3-state Potts model on the cation lattice of the Th₃P₄ structure type, with J₁, J₂, J₃, J₄ and J₅

The infinite cation lattice of the Th₃P₄ structure type has sites (1,0,−2), (−2,1,0), (2,3,0), (0,−2,1), (3,0,2), (0,2,3), repeated with periods (4,4,4), (4,−4,4) and (−4,4,4), with metric R² = x² + y² + z². Each site has one of 3 colours s, and H = Σ J δ(sᵢ, sⱼ), counting each pair once, with couplings labelled by symmetry class.

class | R² | example | pairs per site
1 | 14 | (−2,1,0) to (0,−2,1) | 4
2 | 20 | (−2,1,0) to (2,3,0) | 2
3 | 30 | (−2,1,0) to (3,0,2) | 4
4 | 46 | (6,1,0) to (0,−2,1) | 4
5 | 48 | (1,0,−2) to (−3,4,2) | 4

Bound the ground-state energy per site, E₀, for (J₁, J₂, J₃, J₄, J₅) = (−6, 2, 6, 6, 1), (20, 12, 17, −8, 21) and (12, 2, −3, −2, 2).

With spatial averages P = ⟨δ(sᵢ, sⱼ)⟩, the energy per site is E = 4J₁P₁ + 2J₂P₂ + 4J₃P₃ + 4J₄P₄ + 4J₅P₅. An inequality that holds in every state of a small cluster can be averaged over all the cluster's symmetry images. That makes it a linear constraint on these moments in any configuration, periodic or not. Below, a, b, c, … are the values on a cluster's sites, in order, and brackets give the classes of their pairs. Each step adds a constraint that the last optimum violates, and minimizes E again. The steps were picked from a wider search, with the final certificate known.

For (−6, 2, 6, 6, 1), E = −24P₁ + 4P₂ + 24P₃ + 24P₄ + 4P₅. Term by term, E ≥ −24 at the moments (P₁, P₂, P₃, P₄, P₅) = (1, 0, 0, 0, 0).
On the triangle a (6,1,0), b (0,−2,1), c (3,0,2) [ac, bc in class 1; ab in 4], weights 1, 1, −1 give ⟨Σ N²⟩ = 3 − 4P₁ + 2P₄ ≥ 1, or L₁ = 1 − 2P₁ + P₄ ≥ 0. Here N is the total weight of the sites of one colour, and 3 integers with a given sum have the least Σ N² when as equal as possible. It was −1 at the last optimum; now linear programming gives E ≥ −12 at (1/2, 0, 0, 0, 0).
On the tetrahedron a (4,2,−3), b (−2,1,0), c (0,6,1), d (3,0,2) [ad, bc, bd in 3; ab, cd in 4; ac in 5], unit weights give ⟨Σ N²⟩ = 4 + 6P₃ + 4P₄ + 2P₅ ≥ 4+1+1, or L₂ = −1 + 3P₃ + 2P₄ + P₅ ≥ 0. It was −1; now E ≥ −8 at (1/2, 0, 0, 0, 1).
On a (4,2,−3), b (−2,1,0), c (2,3,0), d (0,−2,1), e (3,0,2) [ac, bd, ce, de in 1; bc in 2; ae, be, cd in 3; ab in 4; ad in 5], weights 1, 1, −1, −1, 1 give ⟨Σ N²⟩ = 5 − 8P₁ − 2P₂ + 6P₃ + 2P₄ − 2P₅ ≥ 1, or L₃ = 2 − 4P₁ − P₂ + 3P₃ + P₄ − P₅ ≥ 0. It was −1; now E ≥ −6 at (1/2, 0, 1/6, 0, 1/2).
On a (6,1,0), b (2,3,0), c (0,−2,1), d (3,0,2), e (0,2,3), f (6,−1,4) [ad, bd, be, cd, de, df in 1; ab, af, ce in 2; bc in 3; ac, ae, cf, ef in 4; bf in 5], weights 1, 1, 1, −1, 1, 1 give ⟨Σ N²⟩ = 6 − 8P₁ + 6P₂ + 2P₃ + 8P₄ + 2P₅ ≥ 4+1+1, or L₄ = −4P₁ + 3P₂ + P₃ + 4P₄ + P₅ ≥ 0. It was −4/3; now E ≥ −3 at (1/2, 1/2, 1/4, 0, 1/4).
The certificate is E + 3 = 2L₁ + (9/2)L₂ + (11/4)L₃ + (9/4)L₄ + (5/4)P₄, in which no term is negative. From above, a search of periodic cells suggests colour 1 where x + y + z ≡ 0 mod 3; colour 2 for 2; otherwise colour 3 (18-site cell). Per cell 36 of 72, 18 of 36, 18 of 72, 0 of 72 and 18 of 72 pairs are alike, which matches the optimum, so E₀ = −3.
Relative to the ordering energy (a uniformly random configuration’s energy minus this one’s), 32/3 + 3 = 41/3, the gap went 154%, 66%, 37%, 22%, 0, and dropping one constraint reopens it to 2.4% (L₁), 29% (L₂), 27% (L₃) or 22% (L₄). For general couplings the multipliers are 6J₅ − 2J₁ − 2J₂ − 2J₃ on L₁, (J₃ + 5J₅ − J₂)/2 on L₂, (J₂ + 3J₃ − 9J₅)/4 on L₃, (3J₂ + J₃ − 3J₅)/4 on L₄ and (8J₁ − J₂ − 3J₃ + 16J₄ − 23J₅)/4 on P₄. Varying J₅ alone, the proof holds for 2/3 ≤ J₅ ≤ 28/23.

For (20, 12, 17, −8, 21), E = 80P₁ + 24P₂ + 68P₃ − 32P₄ + 84P₅. With L₁ to L₄, E ≥ −32 at (0, 0, 0, 1, 0).
On (6,1,0), (0,−2,1), (0,2,3) [bc in 2; ab, ac in 4], weights −1, 1, 1 give ⟨Σ N²⟩ = 3 + 2P₂ − 4P₄ ≥ 1, or L₅ = 1 + P₂ − 2P₄ ≥ 0. It was −1; now E ≥ −16 at (0, 0, 0, 1/2, 0).
On the tetrahedron a (2,3,0), b (0,−2,1), c (3,0,2), d (4,2,5) [ac, bc, cd in 1; ab, ad in 3; bd in 5], unit weights give ⟨Σ N²⟩ = 4 + 6P₁ + 4P₃ + 2P₅ ≥ 4+1+1, or L₆ = −1 + 3P₁ + 2P₃ + P₅ ≥ 0. It was −1; now E ≥ 32/3 at (1/3, 0, 0, 1/2, 0).
On the tetrahedron a (4,−2,−1), b (6,1,0), c (0,−2,1), d (0,2,3) [ab in 1; ac, cd in 2; bc, bd in 4; ad in 5], weights 1, −1, 1, 1 give ⟨Σ N²⟩ = 4 − 2P₁ + 4P₂ − 4P₄ + 2P₅ ≥ 1+1, or L₇ = 1 − P₁ + 2P₂ − 2P₄ + P₅ ≥ 0. It was −1/3; now E ≥ 40/3 at (1/3, 1/3, 0, 2/3, 0).
The certificate is E − 40/3 = 8L₅ + (88/3)L₆ + 8L₇ + (28/3)P₃ + (140/3)P₅. Take colour 1 where z ≡ 0 mod 3; colour 2 for 1; otherwise colour 3 (18-site cell). Per cell 24 of 72, 12 of 36, 0 of 72, 48 of 72 and 0 of 72 pairs are alike, which matches the optimum, so E₀ = 40/3.
Relative to the ordering energy, 224/3 − 40/3 = 184/3, the gap went 74%, 48%, 4.3%, 0, and dropping one constraint reopens it to 4.3% (L₅), 48% (L₆) or 4.3% (L₇). As P₄ = 2/3 − L₅ + (1/6)L₆ + (1/2)L₇ − (1/3)P₃ − (2/3)P₅, any configuration within ε of E₀ has 2/3 − (1/8)ε ≤ P₄ ≤ 2/3 + (1/16)ε.

For (12, 2, −3, −2, 2), E = 48P₁ + 4P₂ − 12P₃ − 8P₄ + 8P₅. With L₁ to L₇, E ≥ −16 at (0, 0, 1, 1/2, 0).
On (1,0,−2), (6,1,0), (0,−2,1) [ac in 1; ab in 3; bc in 4], weights 1, −1, 1 give ⟨Σ N²⟩ = 3 + 2P₁ − 2P₃ − 2P₄ ≥ 1, or L₈ = 1 + P₁ − P₃ − P₄ ≥ 0. It was −1/2; now E ≥ −12 at (0, 0, 1, 0, 0).
On (1,0,−2), (2,−5,0), (3,0,2) [ac in 2; ab, bc in 3], weights 1, −1, 1 give ⟨Σ N²⟩ = 3 + 2P₂ − 4P₃ ≥ 1, or L₉ = 1 + P₂ − 2P₃ ≥ 0. It was −1; now E ≥ −10 at (0, 0, 1/2, 1/2, 0).
On the tetrahedron a (1,0,−2), b (−2,1,0), c (0,−2,1), d (−3,4,2) [ab, ac, bc, bd in 1; cd in 4; ad in 5], unit weights give ⟨Σ N²⟩ = 4 + 8P₁ + 2P₄ + 2P₅ ≥ 4+1+1, or L₁₀ = −1 + 4P₁ + P₄ + P₅ ≥ 0. It was −1/2; now E ≥ −6 at (0, 0, 1/2, 1/2, 1/2).
On the tetrahedron a (1,0,−2), b (−1,4,−2), c (−2,1,0), d (2,3,0) [ac, ad, bc, bd in 1; ab, cd in 2], unit weights give ⟨Σ N²⟩ = 4 + 8P₁ + 4P₂ ≥ 4+1+1, or L₁₁ = −1 + 4P₁ + 2P₂ ≥ 0. It was −1; now E ≥ −5 at (1/16, 3/8, 3/8, 11/16, 1/16).
On the tetrahedron a (−4,2,−3), b (−2,1,0), c (2,3,0), d (0,−2,1) [ab, bd in 1; bc in 2; cd in 3; ac in 4; ad in 5], weights 1, 1, −1, 1 give ⟨Σ N²⟩ = 4 + 4P₁ − 2P₂ − 2P₃ − 2P₄ + 2P₅ ≥ 1+1, or L₁₂ = 1 + 2P₁ − P₂ − P₃ − P₄ + P₅ ≥ 0. It was −1/4; now E ≥ −4 at (0, 1/2, 1/2, 1/2, 1/2).
On a (1,0,−2), b (−1,4,−2), c (−2,1,0), d (2,3,0), e (3,0,2), with [ab] for δ(a, b), add these lines, whose means follow the arrows:
  2([ac] + [bc]) + [ad] + [bd] + [de] → 7P₁
  [ab] − [ae] → 0, in class 2
  −2[ce] → −2P₃
  −[be] → −P₅
Over 3⁵ states the least sum is −1, so L₁₃ = 1 + 7P₁ − 2P₃ − P₅ ≥ 0. It was −1/2, but (1/12, 1/3, 2/3, 5/12, 1/4) still reaches −4.
On a (4,2,−3), b (1,0,−2), c (−2,1,0), d (2,3,0), e (0,6,1), add:
  2[de] + [ab] + [ad] + [bc] + [bd] → 6P₁
  −[cd] → −P₂
  −2[ce] → −2P₃
  −[ac] → −P₄
  2[ae] → 2P₅
Over 3⁵ states the least sum is −1, so L₁₄ = 1 + 6P₁ − P₂ − 2P₃ − P₄ + 2P₅ ≥ 0. It was −1/12; now E ≥ −15/4 at (1/16, 3/8, 9/16, 1/2, 5/16).
The certificate is E + 15/4 = (5/2)L₈ + (19/4)L₁₁ + (5/2)L₁₂ + (1/2)L₁₃ + 3L₁₄. Take colour 1 at (2,−3,−4), (4,2,−3), (−1,4,−2), (−4,−2,−1), (2,−5,0), (−10,1,0), (0,−2,1), (5,4,2), (0,2,3), (6,−1,4), (1,0,6), (3,0,10); colour 2 at (0,2,−5), (−4,2,−3), (−1,−4,−2), (1,0,−2), (4,6,−1), (6,1,0), (0,−10,1), (3,0,2), (−3,4,2), (−2,−1,4), (2,5,4), (2,3,8); otherwise colour 3, with periods (8,0,−8), (0,8,−8), (8,8,8) (36-site cell). Per cell 9 of 144, 27 of 72, 81 of 144, 72 of 144 and 45 of 144 pairs are alike, which matches the optimum, so E₀ = −15/4.
Relative to the ordering energy, 40/3 + 15/4 = 205/12, the gap went 72%, 48%, 37%, 13%, 7.3%, 1.5%, 1.5%, 0, and dropping one constraint reopens it to 1.0% (L₈), 11% (L₁₁), 1.5% (L₁₂), 1.5% (L₁₃) or 1.5% (L₁₄). The simpler choice of colour 1 where 4x + y + z ≡ 1, 11, 18, 21, 22, 23 mod 24; colour 2 for 3, 10, 13, 14, 15, 17; otherwise colour 3 (18-site cell) has moments (1/8, 1/4, 5/8, 3/8, 1/4), so the certificate's nonzero terms are L₈ = 1/8, L₁₂ = 1/4, L₁₃ = 3/8 and L₁₄ = 3/8, and it lies (5/2)·(1/8) + (5/2)·(1/4) + (1/2)·(3/8) + 3·(3/8) = 9/4 above the lower bound.

The searches whose results were kept took 0.4 s.